The dipole moment μ_z of methyllithium from density matrices under an energy cap

Methyllithium, H₃CLi, has C–Li in that order along the threefold axis z, and one H in the yz plane. It has C–H = 1.11 Å, C–Li = 1.97 Å and ∠HCLi = 113°. Ĥ is the Coulomb Hamiltonian of 8 electrons (4 more are frozen) in 8 orbitals: 3a₁² 1e⁴ 4a₁² of Hartree–Fock (RHF) in cc-pVDZ, and the span of their 4 most occupied MP2 natural virtuals. Its rounded integrals define a finite-basis problem, not the continuum one. Energies are in mEh, with totals counted from E(RHF) = −47.021 Eh. The Fock levels are 3a₁ −818 (53% on C), 1e −447 (52% on C), 4a₁ −284 (78% on C), 5a₁ 579, 2e 655 (52% on H) and 6a₁ 700. Percentages are uncertified weights of orbitals on sets of like atoms and, below, of vectors in excitations i → a of the RHF determinant (only the largest are listed).

ψ is the lowest of 924 ¹A′ states (in Cs), and A is the dipole moment μ_z, Σqz over all charges q, about the centre of nuclear charge (in D). Operators are projected on these states. Enclose ⟨A⟩ in ψ by semidefinite programs over the 616 elements of the one- and two-electron density matrices, given the electron number N, the spin S and an upper bound U on the energy. Bounds are rounded outwards. Widths are taken from the printed bounds; other table entries, intermediate steps and diagnostics use unrounded values.

The one-electron matrix of A has the rounded eigenvalues −3.1, −0.1, 1.67 (×2), 3.68, 4.02 (×2), 4.4, and the frozen electrons add −11.56. Filling the unrounded ones from either end with 4 pairs gives A₋ = −11.3 ≤ A ≤ A₊ = 20.7. Shell by shell, RHF gives −11.557 (frozen electrons) + 2×2.837 (3a₁) + 4×2.862 (1e) + 2×0.143 (4a₁) ≈ 5.85. Every state has ⟨O†O⟩ ≥ 0 for O ~ aa (D), a†a† (Q) and a†a (G), and ⟨O†O + OO†⟩ ≥ 0 for aaa (T1). For O ~ a†a that keep its spin and spatial symmetry, the eigenstate ψ also obeys 16 Brillouin equations ⟨[Ĥ, O]⟩ = 0 (B) and, being the lowest, stability, ⟨[O†, [Ĥ, O]]⟩ ≥ 0 (St). So ⟨A⟩ lies between the extremes of A over all density matrices that pass these tests and have ⟨Ĥ⟩ ≤ U; no gap is needed. With U = −83.01, from full CI, verified dual solutions give these intervals, whose widths are in units of 0.0806, the distance from RHF's 5.8500 to the uncertified true 5.7694:
conditions | largest block | seconds | energy ≥ | ⟨A⟩ | width
D and occupations ≤ 2 | 24 | 0.95 | −2125 | [−6.9, 18.7] | 320
DQ | 24 | 1.2 | −514 | [0.8, 9.4] | 110
DQG | 40 | 3.1 | −98 | [4.7, 6.8] | 26
DQG + B | 40 | 2.7 | −98 | [5.55, 6.02] | 5.8
DQG + T1 | 94 | 12 | −86.8 | [5.29, 6.26] | 12
DQG + T1 + B | 94 | 11 | −86.8 | [5.67, 5.89] | 2.7

B removes 78% of the DQG width. It cannot raise the energy bound, since the relaxed set is closed under orbital rotations. T1 takes the distance from that bound to U from 14.99 to 3.79, for which a square-root law predicts a width of 2.1×√(3.79/14.99) ≈ 1.1; it is 0.97. Keeping occupations between 0 and 2, DQG + B gives [5.48, 6.12] without D, [5.48, 6.14] without Q and [2.0, 8.3] without G.

On states of this N and S, with the squares O†O sorted by O's spin, the DQG certificates read, with rounded multipliers, A − 4.7 ⪰ 0.0337(U − Ĥ) + squares, whose mean in ψ includes 73% from singlet G, 12% from triplet G and 5.9% from singlet Q; and 6.8 − A ⪰ 0.0307(U − Ĥ) + squares, whose mean in ψ includes 62% from singlet G, 18% from triplet G and 8.1% from singlet Q. DQG's extreme one-electron density matrices (uncertified) differ most in:
element | of A | at the minimum | in ψ | at the maximum
4a₁–5a₁ | 1.49 | −0.173 | −0.002 | 0.154
1e–2e | 1.18 | −0.091 | −0.009 | 0.087
4a₁–6a₁ | 0.35 | −0.028 | −0.005 | 0.020
3a₁–5a₁ | 0.24 | −0.002 | −0.007 | 0.023
The minimum has |⟨[Ĥ, O]⟩| = 190 for the rotation of 4a₁ into 5a₁, and a violated doublet T1 condition, led by a(4a₁) a(4a₁) a(6a₁). The maximum has |⟨[Ĥ, O]⟩| = 170 for the rotation of 4a₁ into 5a₁, and a violated doublet T1 condition, led by a(1e) a(1e) a(2e).

Looser caps give these intervals, beside the extremes over genuine states under the same cap:
cap U | all ¹A′ states (uncertified) | DQG | DQG + B | DQG + B + St
none | – | [−11.3, 20.7] | [−8.6, 16.5] | [−3.3, 13.0]
0 (RHF) | [3.4, 7.9] | [3.1, 8.1] | [4.8, 6.7] | [4.8, 6.7]
−79.2 (CISD) | [5.28, 6.25] | [4.6, 6.9] | [5.51, 6.05] | [5.51, 6.05]
−83.01 (full CI) | [5.756, 5.783] | [4.7, 6.8] | [5.55, 6.02] | [5.55, 6.02]

Under the RHF and CISD caps, DQG + B gives a narrower interval than perfect knowledge of which density matrices belong to states would. With no cap, B and St leave 51% of DQG's interval, and B alone 78%. Every interval contains the RHF value, 5.84997, so the direction of the correlation shift is not decided. ⟨A⟩ is positive, as DQ is the first to prove.